A ground-state mean from energy bounds: the XY model in a field on a star with three arms

Each site has a spin ½ with Pauli matrices X, Y, Z, and a string is a product of these. Enclose ⟨O⟩ in any ground state, for
  (a) H = X₁X₂ + X₁X₃ + X₁X₄ − Y₁Y₂ − Y₁Y₃ − Y₁Y₄ − 3Z₁ − 3Z₂ − 3Z₃ − 3Z₄
    O = Z₁ + Z₂ + Z₃ + Z₄
  (b) H = −X₁X₂ − X₁X₃ − X₁X₄ + Y₁Y₂ + Y₁Y₃ + Y₁Y₄ − 3Z₁ − 4Z₂ − 4Z₃ − 4Z₄
    O = X₁X₂ + X₁X₃ + X₁X₄

Bounds are rounded outwards (lower ones down, upper ones up). Percentages come from the rounded numbers as printed.

(a) For an upper bound, start from the state with Z₁ = Z₂ = Z₃ = Z₄ = 1. With c = cos θ and s = sin θ, U = exp(iθG/2) has U†PU = cP + i·sPG if P anticommutes with G. Apply U in turn for
  G = Y₁X₄, c₁ = 24/25, s₁ = 7/25
  G = X₁Y₃, c₂ = 24/25, s₂ = 7/25
  G = X₁Y₂, c₃ = 24/25, s₃ = 7/25
Only products of the fixed strings have nonzero means in the starting state, so ⟨X₁X₂⟩ = −s₃ = −7/25, ⟨X₁X₃⟩ = −s₂ = −7/25, ⟨X₁X₄⟩ = −s₁ = −7/25, ⟨Y₁Y₂⟩ = c₁c₂s₃ = 4032/15625, ⟨Y₁Y₃⟩ = c₁s₂c₃ = 4032/15625, ⟨Y₁Y₄⟩ = s₁c₂c₃ = 4032/15625, ⟨Z₁⟩ = c₁c₂c₃ = 13824/15625, ⟨Z₂⟩ = c₃ = 24/25, ⟨Z₃⟩ = c₂ = 24/25, ⟨Z₄⟩ = c₁ = 24/25. This gives ⟨H⟩ = −7/25 − 7/25 − 7/25 − 4032/15625 − 4032/15625 − 4032/15625 − 3·(13824/15625) − 3·(24/25) − 3·(24/25) − 3·(24/25) ≤ −12.9083.

If K = H + λO has ⟨K⟩ ≥ L in every state, then in a ground state λ⟨O⟩ is at least L minus the trial energy.

For λ = 1, K = X₁X₂ + X₁X₃ + X₁X₄ − Y₁Y₂ − Y₁Y₃ − Y₁Y₄ − 2Z₁ − 2Z₂ − 2Z₃ − 2Z₄. On any set of mutually anticommuting strings P, Σ⟨P⟩² ≤ 1, because the operator Σ⟨P⟩P has the mean Σ⟨P⟩² and squares to that same number. These inequalities can be added with weights. The weighted sets
  7 × {X₁X₂, Z₂}
  1 × {Y₁Y₂, Z₂}
  3 × {X₁X₃, Y₁Y₂, Z₁}
  4 × {X₁X₃, Z₃}
  4 × {Y₁Y₃, Z₃}
  3 × {X₁X₄, Y₁Y₂, Z₁}
  3 × {X₁X₄, Y₁Y₃, Z₁}
  1 × {X₁X₄, Z₄}
  7 × {Y₁Y₄, Z₄}
add up to 7⟨X₁X₂⟩² + 7⟨X₁X₃⟩² + 7⟨X₁X₄⟩² + 7⟨Y₁Y₂⟩² + 7⟨Y₁Y₃⟩² + 7⟨Y₁Y₄⟩² + 9⟨Z₁⟩² + 8⟨Z₂⟩² + 8⟨Z₃⟩² + 8⟨Z₄⟩² ≤ 33. By Cauchy–Schwarz, with each squared coupling divided by its coefficient in that sum,
  ⟨K⟩² ≤ 33·(1/7 + 1/7 + 1/7 + 1/7 + 1/7 + 1/7 + 4/9 + 4/8 + 4/8 + 4/8) = 3883/42,
so ⟨O⟩ ≥ (−√(3883/42) + 12.9083) ≥ 3.293.

For λ = −3, K = X₁X₂ + X₁X₃ + X₁X₄ − Y₁Y₂ − Y₁Y₃ − Y₁Y₄ − 6Z₁ − 6Z₂ − 6Z₃ − 6Z₄. The weighted sets
  5 × {X₁X₂, Z₂}
  1 × {Y₁Y₂, Z₂}
  2 × {X₁X₃, Y₁Y₂, Z₁}
  3 × {X₁X₃, Z₃}
  3 × {Y₁Y₃, Z₃}
  2 × {X₁X₄, Y₁Y₂, Z₁}
  2 × {X₁X₄, Y₁Y₃, Z₁}
  1 × {X₁X₄, Z₄}
  5 × {Y₁Y₄, Z₄}
add up to 5⟨X₁X₂⟩² + 5⟨X₁X₃⟩² + 5⟨X₁X₄⟩² + 5⟨Y₁Y₂⟩² + 5⟨Y₁Y₃⟩² + 5⟨Y₁Y₄⟩² + 6⟨Z₁⟩² + 6⟨Z₂⟩² + 6⟨Z₃⟩² + 6⟨Z₄⟩² ≤ 24. By Cauchy–Schwarz,
  ⟨K⟩² ≤ 24·(1/5 + 1/5 + 1/5 + 1/5 + 1/5 + 1/5 + 36/6 + 36/6 + 36/6 + 36/6) = 3024/5,
so ⟨O⟩ ≤ (√(3024/5) − 12.9083)/3 ≤ 3.895.

Hence 3.293 ≤ ⟨O⟩ ≤ 3.895, which is 7.5% of [−4, 4]. Numerically (uncertified) ⟨O⟩ ≈ 3.732.

(b) For an upper bound, start from the state with Z₁ = Z₂ = Z₃ = Z₄ = 1. Apply U in turn for
  G = Y₁X₄, c₁ = 24/25, s₁ = −7/25
  G = X₁Y₃, c₂ = 24/25, s₂ = −7/25
  G = X₁Y₂, c₃ = 24/25, s₃ = −7/25
Then ⟨X₁X₂⟩ = −s₃ = 7/25, ⟨X₁X₃⟩ = −s₂ = 7/25, ⟨X₁X₄⟩ = −s₁ = 7/25, ⟨Y₁Y₂⟩ = c₁c₂s₃ = −4032/15625, ⟨Y₁Y₃⟩ = c₁s₂c₃ = −4032/15625, ⟨Y₁Y₄⟩ = s₁c₂c₃ = −4032/15625, ⟨Z₁⟩ = c₁c₂c₃ = 13824/15625, ⟨Z₂⟩ = c₃ = 24/25, ⟨Z₃⟩ = c₂ = 24/25, ⟨Z₄⟩ = c₁ = 24/25. This gives ⟨H⟩ = −7/25 − 7/25 − 7/25 − 4032/15625 − 4032/15625 − 4032/15625 − 3·(13824/15625) − 4·(24/25) − 4·(24/25) − 4·(24/25) ≤ −15.7883.

For λ = 1, K = Y₁Y₂ + Y₁Y₃ + Y₁Y₄ − 3Z₁ − 4Z₂ − 4Z₃ − 4Z₄. The weighted sets
  1 × {Y₁Y₂, Z₁}
  4 × {Y₁Y₂, Z₂}
  1 × {Y₁Y₃, Z₁}
  4 × {Y₁Y₃, Z₃}
  1 × {Y₁Y₄, Z₁}
  4 × {Y₁Y₄, Z₄}
add up to 5⟨Y₁Y₂⟩² + 5⟨Y₁Y₃⟩² + 5⟨Y₁Y₄⟩² + 3⟨Z₁⟩² + 4⟨Z₂⟩² + 4⟨Z₃⟩² + 4⟨Z₄⟩² ≤ 15. By Cauchy–Schwarz,
  ⟨K⟩² ≤ 15·(1/5 + 1/5 + 1/5 + 9/3 + 16/4 + 16/4 + 16/4) = 234,
so ⟨O⟩ ≥ (−√234 + 15.7883) ≥ 0.491.

For λ = −1, K = −2X₁X₂ − 2X₁X₃ − 2X₁X₄ + Y₁Y₂ + Y₁Y₃ + Y₁Y₄ − 3Z₁ − 4Z₂ − 4Z₃ − 4Z₄. The weighted sets
  4 × {X₁X₂, Z₂}
  1 × {X₁X₃, Y₁Y₂, Z₁}
  3 × {X₁X₃, Z₃}
  1 × {Y₁Y₃, Z₃}
  1 × {X₁X₄, Y₁Y₂, Z₁}
  1 × {X₁X₄, Y₁Y₃, Z₁}
  2 × {X₁X₄, Z₄}
  2 × {Y₁Y₄, Z₄}
add up to 4⟨X₁X₂⟩² + 4⟨X₁X₃⟩² + 4⟨X₁X₄⟩² + 2⟨Y₁Y₂⟩² + 2⟨Y₁Y₃⟩² + 2⟨Y₁Y₄⟩² + 3⟨Z₁⟩² + 4⟨Z₂⟩² + 4⟨Z₃⟩² + 4⟨Z₄⟩² ≤ 15. By Cauchy–Schwarz,
  ⟨K⟩² ≤ 15·(4/4 + 4/4 + 4/4 + 1/2 + 1/2 + 1/2 + 9/3 + 16/4 + 16/4 + 16/4) = 585/2,
so ⟨O⟩ ≤ (√(585/2) − 15.7883) ≤ 1.315.

Hence 0.491 ≤ ⟨O⟩ ≤ 1.315, which is 14% of [−3, 3]. Numerically ⟨O⟩ ≈ 0.768.